Density-matrix bounds for HSCHS as the orbital space grows

The model geometry is planar Cs, with these bond lengths in Å: C–S1 1.62; C–S2 1.73; C–H1 1.10; S2–H2 1.35. Angles: S1–C–S2 129°, H1–C–S2 110°, H2–S2–C 96°. Dihedral: S1–C–S2–H2 0°. H(M) is the Coulomb Hamiltonian of 8 electrons in the 4 highest filled orbitals of restricted Hartree–Fock/def2-SVP and the first M − 4 of their MP2 natural virtual orbitals, with 16 inner orbitals (14 a′, 2 a″) kept full. This finite model is defined by its integrals in double precision, and its lower bounds say nothing about the continuum.

Orbitals (Cs labels; main atomic weights; outer means beyond the valence shells):
1 (a′): σ(C–S1, S2–H2); S2 3p 40%, S1 3p 22%, C 2p 13%
2 (a″): π(C–S); S2 3p 45%, C 2p 34%
3 (a″): mixed π; S2 3p 46%, S1 3p 46%
4 (a′): S1 3p
5 (a″): π*(C–S); C 2p 56%, S1 3p 33%
6 (a′): partly outer
7 (a′): σ*(C–S1); S1 3p 30%, C 2p 15%, C 2s 11%, non-valence 32%
8 (a′): outer S2 d
9 (a″), 10 (a′): outer S1 d
11 (a″): outer S2 d
12 (a′): partly outer

E(M) is its lowest singlet eigenvalue, in millihartree (mEh) from the Hartree–Fock determinant Φ, at −833.7828 hartree. How tight are the lower bounds at M = 5, 6, 7, 8, 10, 11 and 12, and does a bound for one space hold in the next?

Energy bounds are rounded outwards (lower ones down, upper ones up), and the tabulated MP2, CCSD and CCSD(T) energies towards E. The gaps and percentages that follow come from the printed numbers, and are rounded up where marked ≤.

⟨H⟩ is linear in the one- and two-electron density matrices (the moments), so its minimum under conditions that every state obeys is a lower bound, here certified in interval arithmetic. The minimizing moments are called the optimum. With annihilators a, occupations n = a†a and their total N, ⟨B†B⟩ ≥ 0 for any linear combination B of monomials aa (D), a†a† (Q) or a†a (G). For aaa (T1) or a†aa (T2), the three-electron terms cancel in ⟨B†B + BB†⟩ ≥ 0. The moments are spin-invariant, and obey the sum rules ⟨X(N − 8)⟩ = ⟨XS_z⟩ = 0 for X = 1 or a†a.

The MP2 occupations of orbitals 5 to 12 are 0.040, 0.013, 0.011, 0.0075, 0.0068, 0.0068, 0.0058, 0.0050. Full CI gives the trial states Ψ, which are numerically exact.
M | determinants | totally symmetric singlet functions | distinct moments | E ≤
5 | C(5,4)² = 25 | 9 | 106 | −22.6258
6 | C(6,4)² = 225 | 57 | 201 | −32.3028
7 | C(7,4)² = 1,225 | 254 | 353 | −42.6190
8 | C(8,4)² = 4,900 | 900 | 583 | −51.790
10 | C(10,4)² = 44,100 | 6,980 | 1,358 | −71.55
11 | C(11,4)² = 108,900 | 16,410 | 1,957 | −80.12
12 | C(12,4)² = 245,025 | 35,505 | 2,745 | −85.35

Lower bounds, each with its gap over the correlation energy −E(M) and its seconds (– was not run):
M | DQ | DQG | DQG+T1 | DQG+T1+T2
5 | −22.6259 (≤ 0.00045%, 0.01) | −22.6259 (≤ 0.00045%, 0.03) | −22.6259 (≤ 0.00045%, 0.04) | −22.6259 (≤ 0.00045%, 0.1)
6 | −71.9 (123%, 0.02) | −33.413 (3.4%, 0.05) | −33.083 (2.4%, 0.08) | −32.3231 (0.063%, 0.4)
7 | −182.5 (328%, 0.05) | −46.70 (9.6%, 0.09) | −44.339 (4.0%, 0.2) | −42.7282 (0.26%, 1.4)
8 | −236.2 (356%, 0.1) | −60.32 (16%, 0.2) | −54.34 (4.9%, 0.5) | −51.998 (0.40%, 4.1)
10 | −340 (375%, 1) | −85.44 (19%, 1.3) | −78.22 (9.3%, 3.2) | –
11 | −396 (394%, 2.2) | −95.09 (19%, 3.2) | −89.17 (11%, 7.4) | –
12 | −555 (550%, 6.7) | −102.43 (20%, 9.2) | −97.27 (14%, 24) | –
At M = 5 there are only two holes, for which Q is exact.

At M = 6 (moments are uncertified), the DQG optimum violates T1, for example on orbitals 1 [σ(C–S1, S2–H2)], 2 [π(C–S)], 3 [mixed π] and 5 [π*(C–S)]. Take B₁ = a₃↑a₁↓a₁↑, B₂ = a₃↑a₂↓a₂↑, B₃ = a₃↓a₃↑a₂↑ and B₄ = a₅↓a₅↑a₃↑ (braces are anticommutators).
rounded mean of | Ψ | DQG
{B₁†, B₁} = n₁↑n₁↓n₃↑ + (1−n₁↑)(1−n₁↓)(1−n₃↑) = 1 − n₁↑ − n₁↓ − n₃↑ + n₁↑n₁↓ + n₁↑n₃↑ + n₁↓n₃↑ | 0.97407 | 0.97319
{B₂†, B₂} = n₂↑n₂↓n₃↑ + (1−n₂↑)(1−n₂↓)(1−n₃↑) | 0.96112 | 0.96019
{B₃†, B₃} = n₂↑n₃↑n₃↓ + (1−n₂↑)(1−n₃↑)(1−n₃↓) | 0.96017 | 0.95953
{B₄†, B₄} = n₃↑n₅↑n₅↓ + (1−n₃↑)(1−n₅↑)(1−n₅↓) | 0.01376 | 0.01365
{B₁†, B₂} = [n₃↑ + (1−n₃↑)]a†₁↑a†₁↓a₂↓a₂↑ = a†₁↑a†₁↓a₂↓a₂↑ | 0.00157 | 0.00233
{B₁†, B₃} = −[n₃↑ + (1−n₃↑)]a†₁↑a†₁↓a₃↓a₂↑ = −a†₁↑a†₁↓a₃↓a₂↑ | 0.00095 | 0.00123
{B₁†, B₄} = [n₃↑ + (1−n₃↑)]a†₁↑a†₁↓a₅↓a₅↑ = a†₁↑a†₁↓a₅↓a₅↑ | −0.01476 | −0.02079
{B₂†, B₃} = −[n₂↑n₃↑ − (1−n₂↑)(1−n₃↑)]a†₂↓a₃↓ = (1 − n₂↑ − n₃↑)a†₂↓a₃↓ | −0.00104 | −0.00100
{B₂†, B₄} = [n₃↑ + (1−n₃↑)]a†₂↑a†₂↓a₅↓a₅↑ = a†₂↑a†₂↓a₅↓a₅↑ | −0.08936 | −0.09215
{B₃†, B₄} = −[n₃↑ + (1−n₃↑)]a†₂↑a†₃↓a₅↓a₅↑ = −a†₂↑a†₃↓a₅↓a₅↑ | −0.06743 | −0.06741
For B = B₁ + 4B₂ + 3B₃ + 39B₄, the last column gives ⟨B†B + BB†⟩ = 0.97319 + 16×0.96019 + 9×0.95953 + 1521×0.01365 + 8×0.00233 + 6×0.00123 − 78×0.02079 − 24×0.00100 − 312×0.09215 − 234×0.06741 = −0.41069, against 1.10556 in Ψ. Alone, this 4×4 block gives E ≥ −33.404, closing 0.8% of the gap.

At M = 6, the DQG optimum violates T2, for example on orbitals 1 [σ(C–S1, S2–H2)], 4 [S1 3p] and 6 [partly outer]. Take B₁ = a†₄↓a₆↑a₁↑ and B₂ = a†₁↓a₆↑a₄↑.
rounded mean of | Ψ | DQG
{B₁†, B₁} = n₁↑(1−n₄↓)n₆↑ + (1−n₁↑)n₄↓(1−n₆↑) = n₄↓ − n₁↑n₄↓ + n₁↑n₆↑ − n₄↓n₆↑ | 0.00151 | 0.00182
{B₂†, B₂} = (1−n₁↓)n₄↑n₆↑ + n₁↓(1−n₄↑)(1−n₆↑) | 0.00090 | 0.00101
{B₁†, B₂} = −[n₆↑ + (1−n₆↑)]a†₁↑a†₁↓a₄↓a₄↑ = −a†₁↑a†₁↓a₄↓a₄↑ | −0.00110 | −0.00162
In the last column the cross term's size exceeds the Cauchy–Schwarz limit √(0.00182×0.00101) = 0.00136. For B = B₁ + B₂, ⟨B†B + BB†⟩ = 0.00182 + 0.00101 − 2×0.00162 = −0.00041, against 0.00021 in Ψ. Alone, this 2×2 block gives E ≥ −33.378, closing 3.2% of the gap.

At M = 7, the DQG optimum violates T1, for example on orbitals 1 [σ(C–S1, S2–H2)], 4 [S1 3p] and 7 [σ*(C–S1)]. Take B₁ = a₇↑a₄↓a₄↑ and B₂ = a₇↑a₁↓a₁↑.
rounded mean of | Ψ | DQG
{B₁†, B₁} = n₄↑n₄↓n₇↑ + (1−n₄↑)(1−n₄↓)(1−n₇↑) = 1 − n₄↑ − n₄↓ − n₇↑ + n₄↑n₄↓ + n₄↑n₇↑ + n₄↓n₇↑ | 0.0036 | 0.0027
{B₂†, B₂} = n₁↑n₁↓n₇↑ + (1−n₁↑)(1−n₁↓)(1−n₇↑) | 0.0036 | 0.0010
{B₁†, B₂} = [n₇↑ + (1−n₇↑)]a†₄↑a†₄↓a₁↓a₁↑ = a†₄↑a†₄↓a₁↓a₁↑ | 0.0020 | 0.0027
In the last column the cross term's size exceeds the Cauchy–Schwarz limit √(0.0027×0.0010) = 0.0016. For B = B₁ − B₂, ⟨B†B + BB†⟩ = 0.0027 + 0.0010 − 2×0.0027 = −0.0017, against 0.0032 in Ψ. Alone, this 2×2 block gives E ≥ −46.64, closing 1.5% of the gap.

At M = 7, the DQG optimum violates T2, for example on orbitals 1 [σ(C–S1, S2–H2)], 6 [partly outer] and 7 [σ*(C–S1)]. Take B₁ = a†₆↓a₆↑a₁↑ and B₂ = a†₇↓a₇↑a₁↑.
rounded mean of | Ψ | DQG
{B₁†, B₁} = n₁↑n₆↑(1−n₆↓) + (1−n₁↑)(1−n₆↑)n₆↓ = n₆↓ + n₁↑n₆↑ − n₁↑n₆↓ − n₆↑n₆↓ | 0.0026 | 0.0009
{B₂†, B₂} = n₁↑n₇↑(1−n₇↓) + (1−n₁↑)(1−n₇↑)n₇↓ | 0.0008 | −0.0002
{B₁†, B₂} = [n₁↑ + (1−n₁↑)]a†₆↑a†₇↓a₇↑a₆↓ = a†₆↑a†₇↓a₇↑a₆↓ | 0.0002 | 0.0013
The last column's −0.0002 for B₂ is already impossible, and the cross term makes it worse. For B = B₁ − B₂, ⟨B†B + BB†⟩ = 0.0009 − 0.0002 − 2×0.0013 = −0.0019, against 0.0030 in Ψ. Alone, this 2×2 block gives E ≥ −46.64, closing 1.5% of the gap.

The best bounds enclose the fall in E at each step. The last two columns name the first trial state that lies below the smaller space's lower bound.
step | at least | at most | undercuts DQG | undercuts DQ
5 → 6 | −22.6259 − (−32.3028) = 9.6769 | −22.6258 − (−32.3231) = 9.6973 | M = 6 | M = 6
6 → 7 | −32.3231 − (−42.6190) = 10.2959 | −32.3028 − (−42.7282) = 10.4254 | M = 7 | M = 11
7 → 8 | −42.7282 − (−51.790) = 9.0618 | −42.6190 − (−51.998) = 9.379 | M = 8 | none here
8 → 10 | −51.998 − (−71.55) = 19.552 | −51.790 − (−78.22) = 26.43 | M = 10 | none here
10 → 11 | −78.22 − (−80.12) = 1.9 | −71.55 − (−89.17) = 17.62 | none here | none here
11 → 12 | −89.17 − (−85.35) = −3.82, but 0 since the spaces are nested | −80.12 − (−97.27) = 17.15 | none here | none here
So a bound does not carry over: the best one for M = 5, 6, 7, 8 or 10 is provably false in the next space.

Floating-point approximations, and the side of E(M) on which the bounds put them:
M | MP2 | CCSD | CCSD(T)
5 | −12.8 above | −22.6259 undecided | −22.6259 undecided
6 | −22.3 above | −31.91 above | −32.198 above
7 | −32.7 above | −42.11 above | −42.444 above
8 | −39.7 above | −51.24 above | −51.58 above
10 | −57.6 above | −70.45 above | −71.25 above
11 | −65.3 above | −78.87 above | −79.79 above
12 | −69.5 above | −83.93 above | −84.98 above
With all 40 virtual orbitals, MP2 gives −118.0.